A vacancy with 9 nuclei, in a field

An electron spin 1/2 has H = 70 Sᶻ + Σ A S·I (model values, MHz) with 3 × ¹⁴N (I = 1, A = 15), 3 × ¹¹B (I = 3/2, A = 5) and 3 × ¹¹B (I = 3/2, A = 1). Bound the lowest energy E at M = Sᶻ + Σ Iᶻ = −9/2, −1/2 and 17/2.

Bounds are rounded outwards (lower ones down, upper ones up), and the pieces' minima and the coefficients in Hψ/ψ are rounded down. Gains and percentages come from the printed bounds.

A star of bonds has no sign problem, so by Perron–Frobenius each group's total spin K is maximal in the lowest state, K = (3, 9/2, 9/2). Give each a piece A S·K + βSᶻ − μm, with m = Sᶻ + Kᶻ. These sum to H − μM if Σβ = 70 + 2μ, and then E ≥ μM + the sum of their minima. Their lower Breit–Rabi levels are −A/4 − μm − ½√(A²(K+½)² + 2Aβm + β²), or AK/2 ± β/2 − μm in the stretched states m = ±(K+½). With μ = 0, β = (51, 16, 3) gives E ≥ −51.663 − 20.750 − 4.058 = −76.471 at every M.

Barta's bound is E ≥ min Hψ/ψ for any ψ > 0, with the off-diagonal elements made negative. View a group as 2K qubits with n up, and take ψ = Π zⁿ. To the diagonal energy, flip-flops add −Σ|A|z(2K − n)/2 with the electron up, and −Σ|A|n/(2z) with it down.

M = −9/2. The basis state Sᶻ = −1/2, Kᶻ = (3, −5/2, −9/2) gives E ≤ −(70 + 15×3 − 5×5/2 − 1×9/2)/2 = −49. With μ = −2.8 the minima are:
  A = 15, β = 26.5, at m = 3/2: −3.75 + 4.2 − ½√(52.5² + 1192.5 + 26.5²) ≥ −33.650
  A = 5, β = 35.2, at m = −2: −1.25 − 5.6 − ½√(25² − 704 + 35.2²) ≥ −23.880
  A = 1, β = 2.7, at m = −5 (stretched): 2.25 − 1.35 − 14 ≥ −13.100
So E ≥ −33.650 − 23.880 − 13.100 + 12.6 = −58.03. With z = (1.56, 0.736, 0.0927), Hψ/ψ is at least:
  electron up, Σn = 7: −88.178 + 19.2n₁ + 4.34n₂ + 0.546n₃, least at (0, 0, 7): −84.356
  electron down, Σn = 8: 1 − 12.308n₁ − 5.897n₂ − 5.894n₃, least at (6, 2, 0): −84.642
So E ≥ −84.642 by Barta. Diagonalizing 77 states certifies [−55.572, −55.571], with ⟨Kᶻ⟩ ≈ (2.18, −1.81, −4.47).

M = −1/2. The basis state Sᶻ = −1/2, Kᶻ = (3, 3/2, −9/2) gives E ≤ −(70 + 15×3 + 5×3/2 − 1×9/2)/2 = −59. With μ = −2 the minima are:
  A = 15, β = 24, at m = 5/2: −3.75 + 5 − ½√(52.5² + 1800 + 24²) ≥ −34.570
  A = 5, β = 38, at m = 1: −1.25 + 2 − ½√(25² + 380 + 38²) ≥ −23.994
  A = 1, β = 4, at m = −5 (stretched): 2.25 − 2 − 10 ≥ −9.750
So E ≥ −34.570 − 23.994 − 9.750 + 1 = −67.314. With z = (1.7, 1.6, 1), Hψ/ψ is at least:
  electron up, Σn = 11: −118 + 20.25n₁ + 6.5n₂ + n₃, least at (0, 2, 9): −96
  electron down, Σn = 12: 1 − 11.912n₁ − 4.063n₂ − n₃, least at (6, 6, 0): −94.85
So E ≥ −96 by Barta. Diagonalizing 115 states certifies [−64.212, −64.211], with ⟨Kᶻ⟩ ≈ (2.68, 1.73, −4.47).

M = 17/2. The basis state Sᶻ = −1/2, Kᶻ = (3, 9/2, 3/2) gives E ≤ −(70 + 15×3 + 5×9/2 + 1×3/2)/2 = −69.5. With μ = −0.4 the minima are:
  A = 15, β = 45.2, at m = 5/2: −3.75 + 1 − ½√(52.5² + 3390 + 45.2²) ≥ −47.998
  A = 5, β = 14, at m = 4: −1.25 + 1.6 − ½√(25² + 560 + 14²) ≥ −18.231
  A = 1, β = 10, at m = 2: −0.25 + 0.8 − ½√(5² + 40 + 10²) ≥ −5.873
So E ≥ −47.998 − 18.231 − 5.873 − 3.4 = −75.502. With z = (4.1, 14.3, 75.5), Hψ/ψ is at least:
  electron up, Σn = 20: −847 + 38.25n₁ + 38.25n₂ + 38.25n₃, least at (6, 9, 5): −82
  electron down, Σn = 21: 1 − 9.33n₁ − 2.675n₂ − 0.507n₃, least at (6, 9, 6): −82.097
So E ≥ −82.097 by Barta. Diagonalizing 25 states certifies [−72.4985, −72.4984], with ⟨Kᶻ⟩ ≈ (2.97, 4.48, 1.52).

Each bound's distance from the upper end of E's enclosure, relative to that end's gain below the basis state. The last two bounds optimize a log ψ that is quadratic in the n's:
M | gain | pieces | Barta | quadratic, lower | quadratic, upper
−9/2 | 6.571 | 37% | 442% | −57.09 (23%) | −55.499 (1.1%)
−1/2 | 5.211 | 60% | 610% | −65.55 (26%) | −64.178 (0.63%)
17/2 | 2.9984 | 100% | 320% | −72.94 (15%) | −72.4978 (0.020%)